A quantum dot of 19 unit cubes in two layers

Layer 1:
· A B C
D E F G
H I J K

Layer 2:
· L M ·
N O P ·
Q R S ·

Layers are stacked along z, with x to the right and y up the page. Bound the lowest eigenvalue λ of the continuum −∇² in the union of A to S, with ψ = 0 on its surface. Where is the coarse lower bound's slack?

Bounds are rounded outwards (lower ones down, upper ones up). Gaps come from the printed bounds.

Enlarging the dot lowers λ, so the enclosing 4×3×2 box gives λ ≥ π²(1/16 + 1/9 + 1/4) ≥ 4.180. The ball of the same volume 19, with a radius just under 1.6554, lies lower too (Faber–Krahn), so λ ≥ π²/1.6554² ≥ 3.601. Along a wall-to-wall chord of length ℓ, the kinetic energy is at least π²/ℓ² per unit probability. Summed over the axis-parallel chords through a point, 1/ℓ² is 1/16 + 1/9 + 1/4 = 61/144 in E, F, I and J; 1/9 + 1/9 + 1/4 = 17/36 in A, B, O, P, R and S; 1/16 + 1/4 + 1/4 = 9/16 in D and H; 1/9 + 1/4 + 1/4 = 11/18 in L, M, N and Q; 1/16 + 1/9 + 1 = 169/144 in G and K; 1/9 + 1/9 + 1 = 11/9 in C. So λ ≥ 61π²/144 ≥ 4.180.

A plane section, which costs at least its own lowest level (certified separately), can replace two of the chords. Each cube then pays for its section and for the chord normal to it.

normal | sections and their lower bounds | a cheapest cube | λ ≥
x | AEILOR, BFJMPS 3.56; DHNQ 4.93; CGK 10.96 | E: 3.56 + π²/16 | 4.17
y | DEFGNOP, HIJKQRS 3.49; ABCLM 4.69 | E: 3.49 + π²/9 | 4.58
z | ABCDEFGHIJK 1.94; LMNOPQRS 2.72 | A: 1.94 + π²/4 | 4.40

The inscribed 2×3×2 box ABEFIJLMOPRS gives λ ≤ 11π²/18 ≤ 6.032. A better trial state mixes the normalized ground states of three boxes, each extended by zero: u₁ on ABEFIJLMOPRS (2×3×2, level 6.032), u₂ on DEFHIJNOPQRS (3×2×2, level 6.032) and u₃ on ABCEFGIJK (3×3×1, level 12.07). Where they overlap, (∫uᵢuⱼ, ∫∇uᵢ·∇uⱼ) is (0.656, 3.06) for u₁u₂; (0.486, 2.27) for u₁u₃; (0.296, 1.09) for u₂u₃. These are rounded to the safe side, and ψ = 5u₁ + 5u₂ + u₃ has ∫ψ² ≥ 91.62 and ∫|∇ψ|² ≤ 500.27, so λ ≤ 5.461.

Hersch's method gives each shared face its own number p, and adds p∫ψ² over that face to the energy on one side and −p∫ψ² on the other, which changes nothing in total. Each cube then separates into intervals with these Robin coefficients at their ends (∞ at walls), and λ is at least the lowest cube's level. The table gives each interval's two coefficients and its ground state, with rounded constants and coordinates measured within the cube, and adds up the exact levels, each rounded down.

cube | x ends: ground state | y | z | level ≥
A | (∞, 0.22): sin(1.70x) | (−1.13, ∞): sinh(0.633(1−y)) | (∞, −0.01): sin(1.56z) | 2.88 − 0.41 + 2.44 = 4.91
B | (−0.22, 2.48): sin(0.974(1−x) + 0.37) | (−0.64, ∞): sin(1.00(1−y)) | (∞, 0.28): sin(1.73z) | 0.94 + 1.00 + 2.99 = 4.93
C | (−2.48, ∞): sinh(2.44(1−x)) | (−0.63, ∞): sin(1.02(1−y)) | (∞, ∞): sin(πz) | −5.97 + 1.03 + 9.86 = 4.92
D | (∞, −1.23): sinh(0.850x) | (0.39, ∞): sin(1.79(1−y)) | (∞, 0): sin(πz/2) | −0.73 + 3.18 + 2.46 = 4.91
E | (1.23, 0.27): cos(1.09x − 0.85) | (0.43, 1.13): cos(1.14y − 0.36) | (∞, −0.01): sin(1.56z) | 1.18 + 1.30 + 2.44 = 4.92
F | (−0.27, 2.49): sin(0.931(1−x) + 0.36) | (0.54, 0.64): cos(1.03y − 0.48) | (∞, 0.28): sin(1.73z) | 0.86 + 1.07 + 2.99 = 4.92
G | (−2.49, ∞): sinh(2.45(1−x)) | (0.59, 0.63): cos(1.05y − 0.51) | (∞, ∞): sin(πz) | −6.02 + 1.10 + 9.86 = 4.94
H | (∞, −0.71): sin(0.906x) | (∞, −0.39): sin(1.27y) | (∞, 0.01): sin(1.58z) | 0.82 + 1.62 + 2.48 = 4.92
I | (0.71, 0.36): cos(0.979x − 0.63) | (∞, −0.43): sin(1.24y) | (∞, −0.01): sin(1.56z) | 0.95 + 1.52 + 2.44 = 4.91
J | (−0.36, 2.5): sin(0.842(1−x) + 0.32) | (∞, −0.54): sin(1.12y) | (∞, 0.26): sin(1.72z) | 0.70 + 1.25 + 2.96 = 4.91
K | (−2.5, ∞): sinh(2.46(1−x)) | (∞, −0.59): sin(1.06y) | (∞, ∞): sin(πz) | −6.08 + 1.13 + 9.86 = 4.91
L | (∞, 0.2): sin(1.69x) | (−1.13, ∞): sinh(0.633(1−y)) | (0.01, ∞): sin(1.58(1−z)) | 2.85 − 0.41 + 2.48 = 4.92
M | (−0.2, ∞): sin(1.43(1−x)) | (−0.64, ∞): sin(1.00(1−y)) | (−0.28, ∞): sin(1.37(1−z)) | 2.05 + 1.00 + 1.87 = 4.92
N | (∞, −1.23): sinh(0.850x) | (0.39, ∞): sin(1.79(1−y)) | (0, ∞): cos(πz/2) | −0.73 + 3.18 + 2.46 = 4.91
O | (1.23, 0.23): cos(1.07x − 0.86) | (0.43, 1.13): cos(1.14y − 0.36) | (0.01, ∞): sin(1.58(1−z)) | 1.14 + 1.30 + 2.48 = 4.92
P | (−0.23, ∞): sin(1.41(1−x)) | (0.54, 0.64): cos(1.03y − 0.48) | (−0.28, ∞): sin(1.37(1−z)) | 1.98 + 1.07 + 1.87 = 4.92
Q | (∞, −0.69): sin(0.935x) | (∞, −0.39): sin(1.27y) | (−0.01, ∞): sin(1.56(1−z)) | 0.87 + 1.62 + 2.44 = 4.93
R | (0.69, 0.33): cos(0.957x − 0.62) | (∞, −0.43): sin(1.24y) | (0.01, ∞): sin(1.58(1−z)) | 0.91 + 1.52 + 2.48 = 4.91
S | (−0.33, ∞): sin(1.33(1−x)) | (∞, −0.54): sin(1.12y) | (−0.26, ∞): sin(1.39(1−z)) | 1.76 + 1.25 + 1.91 = 4.92

Hence λ ≥ 4.91, set by A, D, I, J, K, N and R, which beats the planes' 4.58. Subdividing tightens this. Each row below uses the optimal p on its grid for the lower bound, and Rayleigh–Ritz with piecewise triquadratic functions for the upper one. Graded parts grow as 1:3:5 from both ends.

parts per side | numbers p | functions | lower | upper | gap/upper | time
1 | 33 | 73 | 4.93 | 5.15 | 4.3% | 10 ms
2 equal | 360 | 867 | 4.99 | 5.11 | 2.3% | 70 ms
4 equal | 3264 | 8263 | 5.042 | 5.091 | 0.96% | 1.1 s
4 graded | 3264 | 8263 | 5.053 | 5.088 | 0.69% | 0.9 s
6 graded | 11448 | 29483 | 5.068 | 5.087 | 0.37% | 11 s

With undivided cubes, the best p makes all 19 levels equal, and their Lagrange multipliers act as probabilities. On the best trial state the 19 inequalities have a total slack of 5.087 − 4.93 ≈ 0.16. The shares, uncertified, are:

cube | multiplier | trial probability | slack
E | 17.3% | 17.6% | 23.5%
O | 17.4% | 17.3% | 23.0%
F | 11.3% | 11.0% | 19.2%
P | 9.1% | 9.3% | 2.9%
I | 7.4% | 8.2% | 0.4%
R | 7.4% | 8.0% | 0.3%
J | 3.9% | 4.1% | 6.6%
S | 3.2% | 3.5% | 0.9%
A | 3.2% | 3.0% | 3.2%
B | 3.5% | 2.9% | 5.2%
L | 3.2% | 2.9% | 3.3%
D, N (each) | 2.8% | 2.6% | 3.2%
M | 2.8% | 2.5% | 0.9%
H, Q (each) | 2.0% | 2.0% | 0.2%
G | 0.5% | 0.3% | 2.3%
K | 0.2% | 0.1% | 0.8%
C | 0.2% | 0.1% | 0.7%
sum as rounded | 100.2% | 100.0% | 100.0%